Bottom of the lowest band, from local energies, in a tetragonal lattice with space group P4/mmm

A particle in the infinite continuum has H = −∇² + V, where

V = −1.5 C₁ − 1.5 C₂
C₁ = cos z
C₂ = cos x cos z + cos y cos z

The coordinates are the phases bᵢ·r of the cell's reciprocal basis, so ∇² = ∂x² + ∂y² + 0.75∂z², with energies in units of ħ²b₁²/2m. Reciprocal vectors G = (h, j, l) have integer entries, and |G|² = h² + j² + 0.75l². Bound the least energy E₀, which is measured from V's mean.

Bounds are rounded outwards (lower ones down, upper ones up). Percentages come from the printed numbers.

Term by term, V ≥ v = −(1.5×1 + 1.5×2) = −4.5. To improve on E₀ ≥ −4.5, write H = (∇ + ∇S)†·(∇ + ∇S) + ε, with S real and periodic. Here ε = V + ∇²S − |∇S|² is the local energy of exp(−S). The first term is nonnegative and annihilates exp(−S), so min ε ≤ E₀ ≤ max ε (Barta).

Build S from C₁ and C₂. Each symmetrized wave C below has −∇²C = tC, so its coefficient in ∇Cᵢ·∇Cⱼ is that in CᵢCⱼ times (tᵢ + tⱼ − t)/2.

wave | t | size at most
C₁ | 0.75 | 1
C₂ | 1.75 | 2
C₃ = cos x + cos y | 1 | 2
C₄ = cos x cos y | 2 | 1
C₅ = cos 2z | 3 | 1
C₆ = cos 2x + cos 2y | 4 | 2
C₇ = cos x cos 2z + cos y cos 2z | 4 | 2
C₈ = cos x cos y cos 2z | 5 | 1
C₉ = cos 2x cos 2z + cos 2y cos 2z | 7 | 2

C₁² = 1/2 + (1/2) C₅, so |∇C₁|² = 3/8 − (3/8) C₅
C₁C₂ = (1/2) C₃ + (1/2) C₇, so ∇C₁·∇C₂ = (3/8) C₃ − (3/8) C₇
C₂² = 1/2 + C₄ + (1/2) C₅ + (1/4) C₆ + C₈ + (1/4) C₉, so |∇C₂|² = 7/8 + (3/4) C₄ + (1/8) C₅ − (1/16) C₆ − (3/4) C₈ − (7/16) C₉

For S = s₁C₁ + s₂C₂, ε has mean −0.375 s₁² − 0.875 s₂², and its terms include C₁ times −1.5 − 0.75 s₁ and C₂ times −1.5 − 1.75 s₂.

The coefficients −2 and −6/7 would make ∇²S cancel V. Tuned for a term-by-term estimate, S = −0.5 C₂ gives
ε = −0.21875 − 1.5 C₁ − 0.625 C₂ − 0.1875 C₄ − 0.03125 C₅ + 0.015625 C₆ + 0.1875 C₈ + 0.109375 C₉.
The waves add up to at most 3.407 in size, so E₀ ≥ −3.63.

Tuned for the true minimum, S = −0.22 C₁ − 0.62 C₂ gives
ε = −0.3545 − 1.335 C₁ − 0.415 C₂ − 0.1023 C₃ − 0.2883 C₄ − 0.0299 C₅ + 0.024025 C₆ + 0.1023 C₇ + 0.2883 C₈ + 0.168175 C₉.
Subdivision proves −2.34 ≤ ε ≤ 2.2 everywhere.

Since min ε is concave in S, it can be maximized numerically, and then proved by subdivision. The listed waves join S in order of their terms' sizes in the last ε above. The shortfall is measured from the upper end of −1.8208 ≤ E₀ ≤ −1.8207, which Ritz's method and a Schur complement give in 844 fully symmetric functions (the ground state is positive, so it has that symmetry).

waves in S | rounded coefficients of C₁, C₂ | E₀ ≥ | relative shortfall | time
C₁ and C₂ | −0.22, −0.63 | −2.34 | 29% | 67 ms
+ C₄, C₉ | −0.25, −0.78 | −2.09 | 15% | 0.2 s
+ C₃, C₇, C₈ | −0.96, −0.53 | −2.02 | 11% | 1.2 s
+ C₅, C₆ | −1.2, −0.41 | −1.909 | 4.8% | 1.5 s
+ 9 more from the previous row's ε | −1.4, −0.42 | −1.848 | 1.5% | 0.8 s
+ 18 more from the previous row's ε | −1.6, −0.45 | −1.832 | 0.62% | 1.8 s

The dual of the first row minimizes the energy over densities subject only to the uncertainty relation ⟨−∇²⟩ ≥ (9/64) ⟨C₁⟩²/⟨3/8 − (3/8) C₅⟩ and those for other mixtures of C₁ and C₂. These means are uncertified:

mean of | relaxed density | ground state
C₁ | 0.83 | 0.83
C₂ | 1.2 | 1.1
−∇² | 0.73 | 1.1

Second-order perturbation theory gives −1.5²×(1/2)/0.75 − 1.5²×(1/2)/1.75 ≈ −2.143, which is provably too low, by about 18% of |E₀|.